A ring of 20 squares around 2/5 of a flux quantum

· · A B · ·
C D E F G ·
H I J ○ K ·
L ○ ○ ○ M ·
N O P Q R S
· T · · · ·

A flux f = 2/5 threads the hole ○, and the lettered unit squares are field-free, with Neumann walls. Bound the lowest eigenvalue λ₁ of the continuum magnetic Laplacian.

Bounds, including those on the difference between two levels, are rounded outwards (lower ones down, upper ones up). Gaps and that difference come from the printed bounds.

For an upper bound, let ψ have constant modulus, and let its phase change only across the strips from the hole to the outside: K, L, M, P and Q of length 1; BF, DI and OT of length 2; AEJ and HIJ of length 3. They cross at right angles in I and J, and add like resistors, to Σ1/length = 43/6, so λ₁ ≤ (4π/5)²/(20×43/6) ≤ 0.0441.

From below, split ψ into its means on the squares and a remainder, which costs at least π². That gives 1/λ₁ ≤ 1/a + 1/π², where a is the lowest level of the squares' graph Laplacian, with the phase 4π/5 on NO. Less 0.0246, that matrix has these Gaussian pivots:

square | neighbours | diagonal | pivot
A | B E | 1.9754 | 1.975
B | A F | 1.9754 | 1.469
C | D H | 1.9754 | 1.975
D | C E I | 2.9754 | 2.469
E | A D F J | 3.9754 | 2.890
F | B E G | 2.9754 | 1.669
G | F K | 1.9754 | 1.376
H | C I L | 2.9754 | 2.343
I | D H J | 2.9754 | 1.817
J | E I | 1.9754 | 0.545
K | G M | 1.9754 | 1.101
L | H N | 1.9754 | 1.006
M | K R | 1.9754 | 1.011
N | L O | 1.9754 | 0.926
O | N P T | 2.9754 | 1.895
P | O Q | 1.9754 | 1.448
Q | P R | 1.9754 | 1.285
R | M Q S | 2.9754 | 1.212
S | R | 0.9754 | 0.150
T | O | 0.9754 | 0.00035

All 20 are positive, so a > 0.0246 and λ₁ ≥ 0.0245. On Crouzeix–Raviart triangles of diameter h:

h | edges | Liu's bound | linear Ritz | gap/Ritz | time
1 | 137 | 0.0268 | 0.0329 | 19% | 30 ms
1/2 | 514 | 0.0283 | 0.0309 | 8.4% | 60 ms
1/4 | 1988 | 0.02906 | 0.03004 | 3.3% | 0.1 s
1/8 | 7816 | 0.02934 | 0.02973 | 1.3% | 0.5 s

Given Liu's bound on a higher level, Lehmann–Goerisch with quartic elements encloses two.

f | graph bound | given | λ₁ | λ₂ | strips' bound
1/12 | 0.00111 | λ₃ ≥ 0.24 | 0.001356 to 0.001357 | 0.1520 to 0.1521 | π²/5160 ≤ 0.00192
1/6 | 0.00447 | λ₃ ≥ 0.263 | 0.005405 to 0.005406 | 0.1319 to 0.1320 | π²/1290 ≤ 0.00766
1/4 | 0.00998 | λ₃ ≥ 0.29 | 0.01206 to 0.01207 | 0.1101 to 0.1102 | 3π²/1720 ≤ 0.0173
1/3 | 0.0174 | λ₃ ≥ 0.316 | 0.02109 to 0.02110 | 0.08951 to 0.08952 | 2π²/645 ≤ 0.0307
2/5 | 0.0245 | λ₃ ≥ 0.333 | 0.02953 to 0.02954 | 0.07498 to 0.07499 | 24π²/5375 ≤ 0.0441
5/12 | 0.0263 | λ₃ ≥ 0.336 | 0.03166 to 0.03167 | 0.07179 to 0.07181 | 5π²/1032 ≤ 0.0479
1/2 | 0.0322 | λ₃ ≥ 0.345 | 0.03857 to 0.03858 | 0.06247 to 0.06248 | 3π²/430 ≤ 0.0689

At f = 1/2 they avoid crossing by 0.0238 to 0.0240, and the lower quartic state has these probabilities, in percent and uncertified:

  ·   · 8.6 8.2   ·   ·
8.4 8.6 8.5 7.4 5.8   ·
7.5 8.3 8.7   ○ 3.7   ·
5.4   ○   ○   ○ 1.6   ·
3.5 2.0 0.5 0.1 0.5 0.7
  · 2.0   ·   ·   ·   ·